Onsager's bound for Re¹⁷⁺

In atomic units and in the continuum, 58 electrons around a fixed charge 75 have H = Σ (pᵢ²/2 − 75/rᵢ) + Σ 1/rᵢⱼ, with 1653 pairs. Bound the lowest energy E.

Final and intermediate bounds are rounded outwards (lower ones down, upper ones up), with their coefficients rounded in the safe direction. Gaps and percentages come from the printed numbers.

1. Bare shells. The repulsion is positive and can be dropped. The levels −5625/(2n²), with 2n² places each, fill as 2, 8, 18, 30, so E ≥ −(5625/2)·(2 + 8/4 + 18/9 + 30/16) = −354375/16 ≥ −22150.

2. Screened shells. Let v = δ/(e^(δr) − 1). Lowering the centrifugal 1/r² to v² + δv makes −75v solvable (Eckart), with levels −(75/n − nδ/2)²/2 for all ℓ < n. Once n²δ ≥ 150 a level counts as 0, which is higher. Their filled sum is at least
S = −(75 − δ/2)² − 4(75/2 − δ)² − 9(25 − 3δ/2)² − 15(75/4 − 2δ)² = −354375/16 + 2175δ − 169δ²/2.
A cloud with potential Q(1/r − v) turns p²/2 − 75/r into Q/75 of the screened operator plus 1 − Q/75 of the bare one, and each is filled separately.

3. Onsager's inequality. The kernel (1 − e^(−μr))/r < 1/r is positive definite, and completing its square about a potential u(r)/r with u(0) = 0 gives Σ 1/rᵢⱼ ≥ Σ u(rᵢ)/rᵢ − ½∫(u′² + u″²/μ²)dr − 29μ. For u = Q(1 − rv) the integral term is Q²(δ + δ³/(5μ²))(15 − π²)/36, and (15 − π²)/36 < 1/7. The best μ/δ is near (2Q²/1015)^(1/3). Here and below, the rows show the best Q from a scan of integers, and a few others.
Q = 29, μ = 1.2δ: E ≥ (29/75)S − (46/75)·22150 − (841/7 + 841/(35·1.2²) + 58·1.2/2)δ ≥ −22150 + 669.3δ − 32.68δ², at least −18730 for δ = 10.
Q = 43, μ = 1.5δ: E ≥ (43/75)S − (32/75)·22150 − (1849/7 + 1849/(35·1.5²) + 58·1.5/2)δ ≥ −22150 + 915.8δ − 48.45δ², at least −17830 for δ = 9.5.
Q = 58, μ = 1.9δ: E ≥ (58/75)S − (17/75)·22150 − (3364/7 + 3364/(35·1.9²) + 58·1.9/2)δ ≥ −22150 + 1119δ − 65.35δ², at least −17360 for δ = 8.6.
Q = 65, μ = 2δ: E ≥ (13/15)S − (2/15)·22150 − (4225/7 + 4225/(35·2²) + 58·2/2)δ ≥ −22150 + 1193δ − 73.24δ², at least −17300 for δ = 8.1.

4. A trial state. For this bound, take the filling 1s² 2p⁶ 2s² 3d¹⁰ 3s² 3p⁶ 4f¹⁴ 4s² 4p⁶ 4d⁸, which needn't be the atom's own. Average over determinants and drop exchange. By Newton's theorem each pair repels by at most ⟨1/r⟩ of its later member, so each subshell sees a point charge Z* and can be hydrogenic. Within a nodeless one there is a further factor 1 − C(4n, 2n)/16ⁿ, at most 5/8 for 1s, 0.73 for 2p, 0.78 for 3d and 0.81 for 4f. Some combination of hydrogenic 3d and 4d is orthogonal to the 3d already chosen, and serves as 4d with energy at most −Z*²/32; likewise for 2s, 3s, 3p, 4s and 4p.
1s²: Z* = 75 − 5/16 = 74.6875, energy −2·74.6875²/2 ≤ −5578
2p⁶: Z* = 75 − 2 − 2.5·0.73 = 71.175, energy −6·71.175²/8 ≤ −3799
2s²: Z* = 75 − 8 − 0.5 = 66.5, energy −2·66.5²/8 ≤ −1105
3d¹⁰: Z* = 75 − 10 − 4.5·0.78 = 61.49, energy −10·61.49²/18 ≤ −2100
3s²: Z* = 75 − 20 − 0.5 = 54.5, energy −2·54.5²/18 ≤ −330
3p⁶: Z* = 75 − 22 − 2.5 = 50.5, energy −6·50.5²/18 ≤ −850
4f¹⁴: Z* = 75 − 28 − 6.5·0.81 = 41.735, energy −14·41.735²/32 ≤ −762
4s²: Z* = 75 − 42 − 0.5 = 32.5, energy −2·32.5²/32 ≤ −66
4p⁶: Z* = 75 − 44 − 2.5 = 28.5, energy −6·28.5²/32 ≤ −152
4d⁸: Z* = 75 − 50 − 3.5 = 21.5, energy −8·21.5²/32 ≤ −115
The sum is −14857, and rounding up, E ≤ −14850.

Result: −17300 ≤ E ≤ −14850. Relative to the trial state's total binding, 14850, the gaps are 49.2% (no repulsion) and 16.5% (Onsager). Screening with Q = 65 closes 66.4% of the first gap.

Uncertified slack: at Q = 65 and δ = 8.1 the true one-particle levels are 1s² −2556, 2s² −468, 2p⁶ −464, 3s² −113, 3p⁶ −109, 3d¹⁰ −100, 4s² −23, 4p⁶ −20, 4d¹⁰ −14, 5s² −7.0, 5p⁶ −6.1, 4f⁴ −5.0. They sum to about −11089, against (13/15)S − (2/15)·22150 ≈ −11685, so step 2 loses 596. A numerical mean field with exchange gives −15682, which is 832 below the trial bound. That leaves 1022 of the gap 2450 to Onsager's step and that estimate's own error.

Rescaling step 1 shows that a state with kinetic energy T has a nuclear attraction of at most 2√(22150T). In the state of energy E, T = −E ≥ 14850 by the virial theorem, and the repulsion is the attraction less 2T. That falls with T here, so ⟨Σ 1/rᵢⱼ⟩ ≤ 2√(22150·14850) − 2·14850 ≤ 6580.

Second case. Onsager's bound for Tl²³⁺. 58 electrons around a fixed charge 81 have H = Σ (pᵢ²/2 − 81/rᵢ) + Σ 1/rᵢⱼ, with 1653 pairs.

1. Bare shells. The levels −6561/(2n²), with 2n² places each, fill as 2, 8, 18, 30, so E ≥ −(6561/2)·(2 + 8/4 + 18/9 + 30/16) = −413343/16 ≥ −25840.

2. Screened shells. Their filled sum is at least
S = −(81 − δ/2)² − 4(81/2 − δ)² − 9(27 − 3δ/2)² − 15(81/4 − 2δ)² = −413343/16 + 2349δ − 169δ²/2.

3. Onsager's inequality. The kernel (1 − e^(−μr))/r < 1/r is positive definite, and completing its square about a potential u(r)/r with u(0) = 0 gives Σ 1/rᵢⱼ ≥ Σ u(rᵢ)/rᵢ − ½∫(u′² + u″²/μ²)dr − 29μ. The best μ/δ is near (2Q²/1015)^(1/3).
Q = 29, μ = 1.2δ: E ≥ (29/81)S − (52/81)·25840 − (841/7 + 841/(35·1.2²) + 58·1.2/2)δ ≥ −25840 + 669.3δ − 30.26δ², at least −22140 for δ = 11.
Q = 43, μ = 1.5δ: E ≥ (43/81)S − (38/81)·25840 − (1849/7 + 1849/(35·1.5²) + 58·1.5/2)δ ≥ −25840 + 915.8δ − 44.86δ², at least −21170 for δ = 10.
Q = 58, μ = 1.9δ: E ≥ (58/81)S − (23/81)·25840 − (3364/7 + 3364/(35·1.9²) + 58·1.9/2)δ ≥ −25840 + 1119δ − 60.51δ², at least −20670 for δ = 9.2.
Q = 65, μ = 2δ: E ≥ (65/81)S − (16/81)·25840 − (4225/7 + 4225/(35·2²) + 58·2/2)δ ≥ −25840 + 1193δ − 67.81δ², at least −20600 for δ = 8.8.

4. A trial state.
1s²: Z* = 81 − 5/16 = 80.6875, energy −2·80.6875²/2 ≤ −6510
2p⁶: Z* = 81 − 2 − 2.5·0.73 = 77.175, energy −6·77.175²/8 ≤ −4466
2s²: Z* = 81 − 8 − 0.5 = 72.5, energy −2·72.5²/8 ≤ −1314
3d¹⁰: Z* = 81 − 10 − 4.5·0.78 = 67.49, energy −10·67.49²/18 ≤ −2530
3s²: Z* = 81 − 20 − 0.5 = 60.5, energy −2·60.5²/18 ≤ −406
3p⁶: Z* = 81 − 22 − 2.5 = 56.5, energy −6·56.5²/18 ≤ −1064
4f¹⁴: Z* = 81 − 28 − 6.5·0.81 = 47.735, energy −14·47.735²/32 ≤ −996
4s²: Z* = 81 − 42 − 0.5 = 38.5, energy −2·38.5²/32 ≤ −92
4p⁶: Z* = 81 − 44 − 2.5 = 34.5, energy −6·34.5²/32 ≤ −223
4d⁸: Z* = 81 − 50 − 3.5 = 27.5, energy −8·27.5²/32 ≤ −189
The sum gives E ≤ −17790.

Result: −20600 ≤ E ≤ −17790. Relative to the trial state's total binding, 17790, the gaps are 45.3% (no repulsion) and 15.8% (Onsager). Screening with Q = 65 closes 65.1% of the first gap.

Uncertified slack: at Q = 65 and δ = 8.8 the true one-particle levels are 1s² −3002, 2s² −565, 2p⁶ −560, 3s² −148, 3p⁶ −143, 3d¹⁰ −134, 4s² −38, 4p⁶ −35, 4d¹⁰ −29, 4f¹² −18. They sum to about −13780, against (65/81)S − (16/81)·25840 ≈ −14498, so step 2 loses 718. A numerical mean field with exchange gives −18747, which is 957 below the trial bound. That leaves 1135 of the gap 2810 to Onsager's step and that estimate's own error.

Rescaling step 1 shows that a state with kinetic energy T has a nuclear attraction of at most 2√(25840T). In the state of energy E, T = −E ≥ 17790 by the virial theorem, and the repulsion is the attraction less 2T. That falls with T here, so ⟨Σ 1/rᵢⱼ⟩ ≤ 2√(25840·17790) − 2·17790 ≤ 7310.